Spectral gap of a quantum graph with twelve vertices and 17 wires

The wires are AB, BC, DH of length 1; BG, FG of length 2; GI, HK, IJ of length 3; AD, AI, BE, CD, CE, CF, EJ, FH, JL of length 4. The Hamiltonian is −d²/dx², with ψ continuous and outgoing slopes that add up to zero at each vertex, so λ₁ = 0. Bound the gap λ₂. Does deleting a wire raise it or lower it?

Bounds are rounded outwards (lower ones down, upper ones up). Percentages and ratios come from the printed bounds.

Cutting HK or JL disconnects the graph, so rearrangement compares it only with an interval of the same length 52 (Nicaise): λ₂ ≥ π²/2704 ≥ 0.00365.

From above, take ψ linear on each wire, with A = −1, B = −1, C = −2, D = −5, E = 3, F = −3, G = −1, H = −6, I = 3, J = 8, K = −7, L = 12.

wire | ℓ | ∫ψ′² | ∫ψ | ∫ψ²
AB | 1 | 0 | −1 | 1
AD | 4 | 4 | −12 | 124/3
AI | 4 | 4 | 4 | 28/3
BC | 1 | 1 | −3/2 | 7/3
BE | 4 | 4 | 4 | 28/3
BG | 2 | 0 | −2 | 2
CD | 4 | 9/4 | −14 | 52
CE | 4 | 25/4 | 2 | 28/3
CF | 4 | 1/4 | −10 | 76/3
DH | 1 | 1 | −11/2 | 91/3
EJ | 4 | 25/4 | 22 | 388/3
FG | 2 | 2 | −4 | 26/3
FH | 4 | 9/4 | −18 | 84
GI | 3 | 16/3 | 3 | 7
HK | 3 | 1/3 | −39/2 | 127
IJ | 3 | 25/3 | 33/2 | 97
JL | 4 | 4 | 40 | 1216/3
all | 52 | 205/4 | 4 | 3122/3

With its mean removed, λ₂ ≤ (205/4)/(3122/3 − 4²/52) = 7995/162296 ≤ 0.04927.

On all such functions, ∫ψ′² − 0.048∫ψ² has the diagonal (1.356, 2.622, 1.542, 1.356, 0.558, 0.84, 1.221, 1.455, 0.7567, 0.6573, 0.2853, 0.186) and the off-diagonals −1.008 for ℓ = 1, −0.516 for ℓ = 2, −0.3573 for ℓ = 3 and −0.282 for ℓ = 4. Of its pivots 1.36, 1.87, 0.999, 1.12, 0.290, 0.679, 0.027, −23.9, 1.07, 0.626, 0.147, 0.0054, one is negative, so these functions' gap exceeds 0.048. The rest of a general ψ vanishes at the vertices, adds its energy without a cross term, and costs at least π²/16. By Cauchy–Schwarz, 1/λ₂ ≤ 1/0.048 + 16/π², so λ₂ ≥ 0.04453. Dividing the wires into equal elements, the same two arguments give:

length | nodes | lower | upper | width/upper | time
1 | 47 | 0.04621 | 0.04643 | 0.47% | 3 ms
1/2 | 99 | 0.046240 | 0.046295 | 0.12% | 7 ms
1/4 | 203 | 0.046247 | 0.046262 | 0.032% | 30 ms
1/8 | 411 | 0.0462493 | 0.0462528 | 0.0076% | 0.2 s

On a wire of length ℓ, a solution of energy k² is fixed by its end values, which allows an exact count. The number of levels below k² is Σ⌊kℓ/π⌋ plus the number of negative Gaussian pivots of the vertex matrix with diagonal Σ cot kℓ and off-diagonals −1/sin kℓ.

Here every kℓ is below π, so only the pivots count.

k | pivots, A to L | count
0.21505 | 6.30, 8.71, 4.64, 5.18, 1.32, 3.13, −0.0045, 3260, 4.88, 2.88, 0.679, 0.00013 | 1
0.21506 | 6.30, 8.71, 4.64, 5.18, 1.32, 3.13, −0.0055, 2705, 4.88, 2.88, 0.678, −3.1×10⁻⁵ | 2

The count alone gives 0.0462465 ≤ λ₂ ≤ 0.0462509, and its lower bound is 13 times the first one. The elements' best lower bound is sharper, so in all 0.0462493 ≤ λ₂ ≤ 0.0462509.

Deleting a wire removes both a connection and some length. The same count is repeated for each wire that lies on a loop.

deleted | trial ψ at its vertices | new λ₂ ≥ | new λ₂ ≤ | change of midpoint
CE | −2, 3 | 0.039750 | 0.039751 | −14%
EJ | 3, 8 | 0.033412 | 0.033413 | −28%
IJ | 3, 8 | 0.027246 | 0.027247 | −41%
AD | −1, −5 | 0.041962 | 0.041963 | −9.3%
AI | −1, 3 | 0.040327 | 0.040328 | −13%
BE | −1, 3 | 0.041655 | 0.041656 | −9.9%
GI | −1, 3 | 0.037393 | 0.037395 | −19%
CD | −2, −5 | 0.043817 | 0.043818 | −5.3%
FH | −3, −6 | 0.045271 | 0.045272 | −2.1%
FG | −3, −1 | 0.039308 | 0.039309 | −15%
BC | −1, −2 | 0.044488 | 0.044489 | −3.8%
CF | −2, −3 | 0.046574 | 0.046576 | +0.70%
DH | −5, −6 | 0.034051 | 0.034052 | −26%
AB | −1, −1 | 0.046034 | 0.046035 | −0.47%
BG | −1, −1 | 0.046318 | 0.046319 | +0.15%

Among these, the largest rise is 0.70%, for CF, and the largest fall is 41%, for IJ.